Effective mass along ∇z from the ground state's density, in a body-centred tetragonal lattice with space group I4

In the infinite continuum, H = −∇² + (∇²√ρ)/√ρ has ground state √ρ, where

ρ = 1 − 0.15 C₁ + 0.35 C₂
C₁ = cos x cos z + cos y cos z
C₂ = cos(2x − y) sin z + cos(x + 2y) sin z

The coordinates are the phases of the reciprocal basis vectors, in which ∇² = ∂x² + ∂y² + 0.75∂z². For small k along ∇z the lowest band is φ|k|². Bound φ = m/m*, which is also a mean-field condensate's superfluid fraction at this density.

Bounds are rounded outwards (lower ones down, upper ones up). Percentages come from the printed numbers.

For periodic u, the state √ρ exp(iκ(z + u)) has energy κ²J, where J = ⟨ρ|∇(z + u)|²⟩ is a mean over the cell. The best u is exact to order κ², so φ = min J/0.75. Subdividing the cell proves 0.23 ≤ ρ ≤ 1.77, so φ ≥ 0.23. By Cauchy–Schwarz, any conserved current also gives a lower bound. A uniform one gives φ ≥ 1/⟨1/ρ⟩ ≥ 0.91, and straight streamlines (Leggett) the mean of each line's harmonic mean, φ ≥ 0.91. At fixed z, ρ averages to 1, so no u(z) improves on φ ≤ 1.

Any u has a residual r = ∇·ρ∇(z + u), and correcting it would lower J by exactly ⟨r (−∇·ρ∇)⁻¹ r⟩. Replacing ρ there by its extremes puts the minimum between J − R/0.23 and J − R/1.77, where R = ⟨r (−∇²)⁻¹ r⟩. These 15 waves are needed, with −∇²f = tf:

wave | t | mean square
f₁ = cos x sin z + cos y sin z | 1.75 | 1/2
f₂ = cos(2x − y) cos z + cos(x + 2y) cos z | 5.75 | 1/2
f₃ = cos x cos y | 2 | 1/4
f₄ = sin 2z | 3 | 1/2
f₅ = cos 2x + cos 2y | 4 | 1
f₆ = cos x cos y cos 2z | 5 | 1/8
f₇ = cos x cos y sin 2z | 5 | 1/8
f₈ = cos 2x cos 2z + cos 2y cos 2z | 7 | 1/2
f₉ = cos 2x sin 2z + cos 2y sin 2z | 7 | 1/2
f₁₀ = cos 2x cos 2y | 8 | 1/4
f₁₁ = cos(3x − y) + cos(x + 3y) | 10 | 1
f₁₂ = cos 2x cos 2y cos 2z | 11 | 1/8
f₁₃ = cos(3x + y) sin 2z + cos(x − 3y) sin 2z | 13 | 1/2
f₁₄ = cos(3x − y) cos 2z + cos(x + 3y) cos 2z | 13 | 1/2
f₁₅ = cos(4x − 2y) sin 2z + cos(2x + 4y) sin 2z | 23 | 1/2

∇z·∇C₁ = −0.75 f₁ and ∇z·∇C₂ = 0.75 f₂. So u = 0 has r = 0.1125 f₁ + 0.2625 f₂ and R = 0.1125²×(1/2)/1.75 + 0.2625²×(1/2)/5.75 ≈ 0.009608, giving 0.944 ≤ φ ≤ 0.993. Next vary u in f₁ and f₂.

−∇·(C₁∇f₁) = (3/4) f₄ + (5/2) f₇ + (7/8) f₉
−∇·(C₂∇f₁) = −(1/2) f₃ − (1/4) f₆ − (3/8) f₈ + f₁₀ + (3/4) f₁₁ − (7/4) f₁₂ − (9/8) f₁₄
−∇·(C₁∇f₂) = (3/2) f₃ + f₅ + (9/4) f₆ + (11/8) f₈ + 3 f₁₀ + (7/4) f₁₁ + (15/4) f₁₂ + (17/8) f₁₄
−∇·(C₂∇f₂) = (3/4) f₄ + (13/4) f₁₃ + (23/8) f₁₅

With coefficients c₁ and c₂, J = 0.75 − 0.1125 c₁ − 0.2625 c₂ + 0.875 c₁² + 2.875 c₂². Near its minimum, u = 0.064 f₁ + 0.046 f₂ has J ≈ 0.74039 and
r = 0.0005 f₁ − 0.002 f₂ + 0.02155 f₃ − 0.004875 f₄ + 0.0069 f₅ + 0.021125 f₆ + 0.024 f₇ + 0.0178875 f₈ + 0.0084 f₉ − 0.0017 f₁₀ − 0.004725 f₁₁ + 0.065075 f₁₂ − 0.052325 f₁₃ + 0.0398625 f₁₄ − 0.0462875 f₁₅.
Then R ≈ 0.000391 (its largest parts being 27% from f₁₃, 16% from f₁₄ and 15% from f₃), so 0.9849 ≤ φ ≤ 0.9869. The best u has the symmetry of ∇z·∇ρ, and all such waves up to a cutoff give:

symmetrized waves in u | J/0.75 ≤ | φ ≥ | φ ≤ | width/(1 − φ) | time
12 with t ≤ 5.75 | 0.9871 | 0.9853 | 0.9869 | 12% | 1 ms
29 with t ≤ 12 | 0.9870 | 0.9856 | 0.9868 | 9.0% | 1 ms
67 with t ≤ 22 | 0.98670 | 0.98635 | 0.98666 | 2.3% | 1 ms
151 with t ≤ 37.75 | 0.986608 | 0.986594 | 0.986607 | 0.097% | 2 ms
337 with t ≤ 65.75 | 0.98660402 | 0.98660307 | 0.98660389 | 0.0061% | 7 ms
452 with t ≤ 81.75 | 0.98660385 | 0.98660343 | 0.98660379 | 0.0027% | 11 ms

So 1.01357810 ≤ m*/m ≤ 1.01357848. Second order in ρ − 1 gives 1 − 0.009608/0.75, which is provably too high, by about 4.4% of 1 − φ. Along ∇x, φ lies in [0.9684, 0.9686], so that direction is heavier.

Changing the modulation gives:

ρ | second order | certified φ
1 − 0.075 C₁ + 0.175 C₂ | 0.9968 | [0.9967, 0.9968]
1 + 0.35 C₂ | 0.9920 | [0.9917, 0.9918]
1 − 0.15 C₁ | 0.9952 | [0.9951, 0.9952]